Ground-state phase diagram of the 4-state Potts model on the checkerboard lattice

The infinite checkerboard lattice consists of the integer points (x, y) with x + y odd, with metric R² = x² + y². Only symmetries that also keep the grid of points with x and y both even count. Each site has one of 4 colours s, and H = Σ J δ(sᵢ, sⱼ), counting each pair once, with couplings labelled by symmetry class.

class | R² | example | pairs per site
1 | 2 | (1,0) to (0,1) | 2
2 | 4 | (−1,0) to (1,0) | 1
7 | 20 | (−3,0) to (1,2) | 2

Bound the ground-state energy per site, E₀, for all real J₁, J₂ and J₇.

With spatial averages P = ⟨δ(sᵢ, sⱼ)⟩, the energy per site is E = 2J₁P₁ + J₂P₂ + 2J₇P₇. An inequality that holds in every state of a small cluster can be averaged over all the cluster's symmetry images. That makes it a linear constraint on these moments in any configuration, periodic or not. Below, a, b, c, … are the values on a cluster's sites, in order, and brackets give the classes of their pairs.

On the right triangle a (−1,0), b (1,0), c (0,1) [ac, bc in class 1; ab in 2], weights 1, 1, −1 give ⟨Σ N²⟩ = 3 − 4P₁ + 2P₂ ≥ 1, or L₁ = 1 − 2P₁ + P₂ ≥ 0. Here N is the total weight of the sites of one colour, and 4 integers with a given sum have the least Σ N² when as equal as possible.
On the 4-site cluster a (−1,2), b (0,1), c (1,0), d (3,0) [ab, bc in 1; cd in 2; da in 7], one of a = b, b = c, c = d, d ≠ a must fail. Their failure rates obey 2(1 − P₁) + (1 − P₂) + (P₇) ≥ 1, or L₂ = 2 − 2P₁ − P₂ + P₇ ≥ 0.
On (0,−1), (1,0), (2,1) [ab, bc in 1; ac in a further class 3, with R² = 8], weights 1, −1, 1 give ⟨Σ N²⟩ = 3 − 4P₁ + 2P₃ ≥ 1, or 1 − 2P₁ + P₃ ≥ 0. On (−3,0), (0,1), (1,2) [bc in 1; ab in a further class 4, with R² = 10; ac in 7], weights 1, −1, 1 give ⟨Σ N²⟩ = 3 − 2P₁ + 2P₇ − 2P₄ ≥ 1, or 1 − P₁ + P₇ − P₄ ≥ 0. On a (−1,−2), b (1,0), c (3,0), d (0,1) [bd in 1; bc in 2; ab in 3; ad, cd in 4; ac in 7], weights 1, −1, 1, 1 give ⟨Σ N²⟩ = 4 − 2P₁ − 2P₂ + 2P₇ − 2P₃ + 4P₄ ≥ 1+1, or 1 − P₁ − P₂ + P₇ − P₃ + 2P₄ ≥ 0. Adding these three with weights 1, 2 and 1 cancels P₃ and P₄ and leaves L₃ = 4 − 5P₁ − P₂ + 3P₇ ≥ 0.

These, with the obvious P₁ ≥ 0, P₂ ≥ 0, 1 − P₂ ≥ 0, P₇ ≥ 0 and 1 − P₇ ≥ 0, enclose a polytope with 11 vertices. As E is linear, its least value at a vertex bounds E₀ from below.

vertex | k with Lₖ = 0 | P₁ | P₂ | P₇ | E
I | 1, 2 | 1 | 1 | 1 | 2J₁ + J₂ + 2J₇
II | – | 0 | 1 | 1 | J₂ + 2J₇
III | 1 | 1/2 | 0 | 0 | J₁
IV | – | 0 | 0 | 0 | 0
V | 2 | 1/2 | 1 | 0 | J₁ + J₂
VI | 1 | 1/2 | 0 | 1 | J₁ + 2J₇
VII | – | 0 | 1 | 0 | J₂
VIII | – | 0 | 0 | 1 | 2J₇
IX | 1, 2, 3 | 4/5 | 3/5 | 1/5 | (8J₁ + 3J₂ + 2J₇)/5
X | 1, 3 | 5/7 | 3/7 | 0 | (10J₁ + 3J₂)/7
XI | 2, 3 | 2/3 | 2/3 | 0 | (4J₁ + 2J₂)/3

Periodic structures realize these:
I: colour 1 everywhere.
II: colour 1 where x ≡ 0 mod 2; otherwise colour 2 (2-site cell).
III: colour 1 where x + y ≡ 1 mod 4; otherwise colour 2 (4-site √2×√2 cell).
IV: colour 1 at (1,0); colour 2 at (1,2); colour 3 at (0,1); otherwise colour 4, with periods (2,2), (2,−2) (4-site √2×√2 cell).
V: colour 1 at (1,0), (3,0), (0,1), (0,3); otherwise colour 2, with periods (4,0), (0,4) (8-site 2×2 cell).
VI: colour 1 at (1,0), (0,1), (2,1), (1,2); otherwise colour 2, with periods (4,0), (0,4) (8-site 2×2 cell).
VII: colour 1 at (0,1), (0,3); colour 2 at (1,0), (3,0); colour 3 at (2,1), (2,3); otherwise colour 4, with periods (4,0), (0,4) (8-site 2×2 cell).
VIII: colour 1 at (0,1), (2,1); colour 2 at (1,0), (1,2); colour 3 at (3,0), (3,2); otherwise colour 4, with periods (4,0), (0,4) (8-site 2×2 cell).

No structure was found for IX, X or XI, so the bounds do not meet everywhere. At J₁ = −2, J₂ = −1, J₇ = 2, for example, XI and V give −10/3 ≤ E₀ ≤ −3, a gap of 4.8% of the range of the realized vertices' energies, −3 to 4. A structure found away from the vertices narrows this gap. A realized vertex is a ground state wherever no adjacent vertex (in brackets) is lower, for example:
II: J₁ ≥ 0 (I), J₇ ≤ 0 (VII), J₂ ≤ 0 (VIII).
III: J₁ ≤ 0 (IV), J₇ ≥ 0 (VI), J₁ + J₂ ≥ 0 (X).
IV: J₁ ≥ 0 (III), J₂ ≥ 0 (VII), J₇ ≥ 0 (VIII).
V: J₁ + 2J₇ ≥ 0 (I), J₁ ≤ 0 (VII), J₁ ≥ J₂ (XI).
VI: J₁ + J₂ ≥ 0 (I), J₇ ≤ 0 (III), J₁ ≤ 0 (VIII).
VII: J₇ ≥ 0 (II), J₂ ≤ 0 (IV), J₁ ≥ 0 (V).
VIII: J₂ ≥ 0 (II), J₇ ≤ 0 (IV), J₁ ≥ 0 (VI).

The last table starts from the box in which each moment has its own range, and admits the Lₖ by cluster size. It counts the region's vertices and those that a structure realizes. The searches whose results were kept took 0.1 s.

inequalities | vertices | realized | relative volume
none | 8 | 5 | 1.41
up to 3 sites | 8 | 7 | 1.06
up to 4 sites | 11 | 8 | 1.00